Blume–Capel model on the two-sublattice honeycomb lattice, with J₁, h and D

The infinite two-sublattice honeycomb lattice consists of the integer points (x, y) with x − y ≡ 1 (type A) or 2 (type B) mod 3, with metric R² = x² + xy + y². Each site has a spin S = 0 or ±1, and H = Σ J SᵢSⱼ + Σ D Sᵢ² − Σ h Sᵢ, counting each pair once, with couplings labelled by symmetry class.

class | R² | example | pairs per site
1 | 1 | (1,0) to (0,1), A–B | 3/2

Bound the ground-state energy per site, E₀, for (J₁, h, D) = (−3, 1, 2) and (3, 9, 1).

With spatial averages M = ⟨S⟩, Q = ⟨S²⟩ and C = ⟨SᵢSⱼ⟩, the energy per site is E = (3/2)J₁C₁ − (1/2)hM_A − (1/2)hM_B + (1/2)DQ_A + (1/2)DQ_B. An inequality that holds in every state of a small cluster can be averaged over all the cluster's symmetry images. That makes it a linear constraint on these moments in any configuration, periodic or not. Below, a, b, c, … are the values on a cluster's sites, in order, and brackets give the classes of their pairs. Each step adds a constraint that the last optimum violates, and minimizes E again. The steps were picked from a wider search, with the final certificate known.

For (−3, 1, 2), E = −(1/2)M_A − (1/2)M_B + Q_A + Q_B − (9/2)C₁. Term by term, E ≥ −11/2 at the moments (M_A, M_B, Q_A, Q_B, C₁) = (1, 1, 0, 0, 1).
On the site a (1,0) [type A], the integer N = a has ⟨N⟩ = M_A and ⟨N²⟩ = Q_A, so N(N−1) ≥ 0 gives L₁ = −M_A + Q_A ≥ 0. It was −1 at the last optimum; now linear programming gives E ≥ −5 at (0, 1, 0, 0, 1).
On (0,1) [type B], (a)(a−1) ≥ 0 gives L₂ = −M_B + Q_B ≥ 0. It was −1; now E ≥ −9/2 at (0, 0, 0, 0, 1).
On (1,0), (0,1) [types AB; in class 1], (a−b)(a−b−1) ≥ 0 gives L₃ = −M_A + M_B + Q_A + Q_B − 2C₁ ≥ 0. It was −2; now E ≥ −4 at (0, 1, 0, 1, 1).
On the sites of L₃, (a−b)(a−b+1) ≥ 0 gives L₄ = M_A − M_B + Q_A + Q_B − 2C₁ ≥ 0. It was −2; now E ≥ −7/2 at (1, 1, 1, 1, 1).
The certificate is E + 7/2 = (1/2)L₁ + (1/2)L₂ + (1/4)L₃ + (1/4)L₄ + (7/2)(1 − C₁), in which no term is negative. From above, a search of periodic cells suggests S = +1 everywhere. Per cell SᵢSⱼ sums to 3 over 3 pairs, which matches the optimum, so E₀ = −7/2.
Relative to the ordering energy (a uniformly random configuration’s energy minus this one’s), 4/3 + 7/2 = 29/6, the gap went 41%, 31%, 21%, 10%, 0, and dropping one constraint reopens it to 10% (L₃) or 10% (L₄). Dropping just L₁ or L₂ costs nothing. For general couplings the multipliers are h/2 on L₁, h/2 on L₂, (D − h)/4 on L₃, (D − h)/4 on L₄ and (2h − 3J₁ − 2D)/2 on (1 − C₁). Varying D alone, the proof holds for 1 ≤ D ≤ 11/2.

For (3, 9, 1), E = −(9/2)M_A − (9/2)M_B + (1/2)Q_A + (1/2)Q_B + (9/2)C₁. With L₁ to L₄, E ≥ −25/2 at (1, 1, 1, 1, −1).
On the sites of L₃, (a+b−1)(a+b−2) ≥ 0 gives L₅ = 2 − 3M_A − 3M_B + Q_A + Q_B + 2C₁ ≥ 0. It was −4; now E ≥ −13/2 at (1, −1/3, 1, 1, −1).
On the sites of L₃, (a+b)(a+b−1) ≥ 0 gives L₆ = −M_A − M_B + Q_A + Q_B + 2C₁ ≥ 0. It was −2/3; now E ≥ −23/4 at (1, 0, 1, 1, −1/2).
On the sites of L₃, −a − b + ab ≥ −1 in all 3² states, so L₇ = 1 − M_A − M_B + C₁ ≥ 0. It was −1/2; now E ≥ −4 at (1, 0, 1, 0, 0).
The certificate is E + 4 = (1/4)L₁ + (1/4)L₂ + (1/4)L₆ + 4L₇. Take S = +1 on type A and S = 0 on type B. Per cell SᵢSⱼ sums to 0 over 3 pairs, which matches the optimum, so E₀ = −4.
Relative to the ordering energy, 2/3 + 4 = 14/3, the gap went 182%, 54%, 38%, 0, and dropping one constraint reopens it to 11% (L₆) or 38% (L₇). Dropping just L₁ or L₂ costs nothing. For general couplings the multipliers are (h + D − 3J₁)/4 on L₁, (h + D − 3J₁)/4 on L₂, (3J₁ − h + D)/4 on L₆, (h − D)/2 on L₇ and 0 on (1 − M_A). Varying h alone, the proof holds for 8 ≤ h ≤ 10. Below 8 the structure is beaten by S = +1 on type A and S = −1 on type B, with moments (1, −1, 1, 1, −1). Above 10 it is beaten by S = +1 everywhere, with moments (1, 1, 1, 1, 1).

The searches whose results were kept took 0.2 s.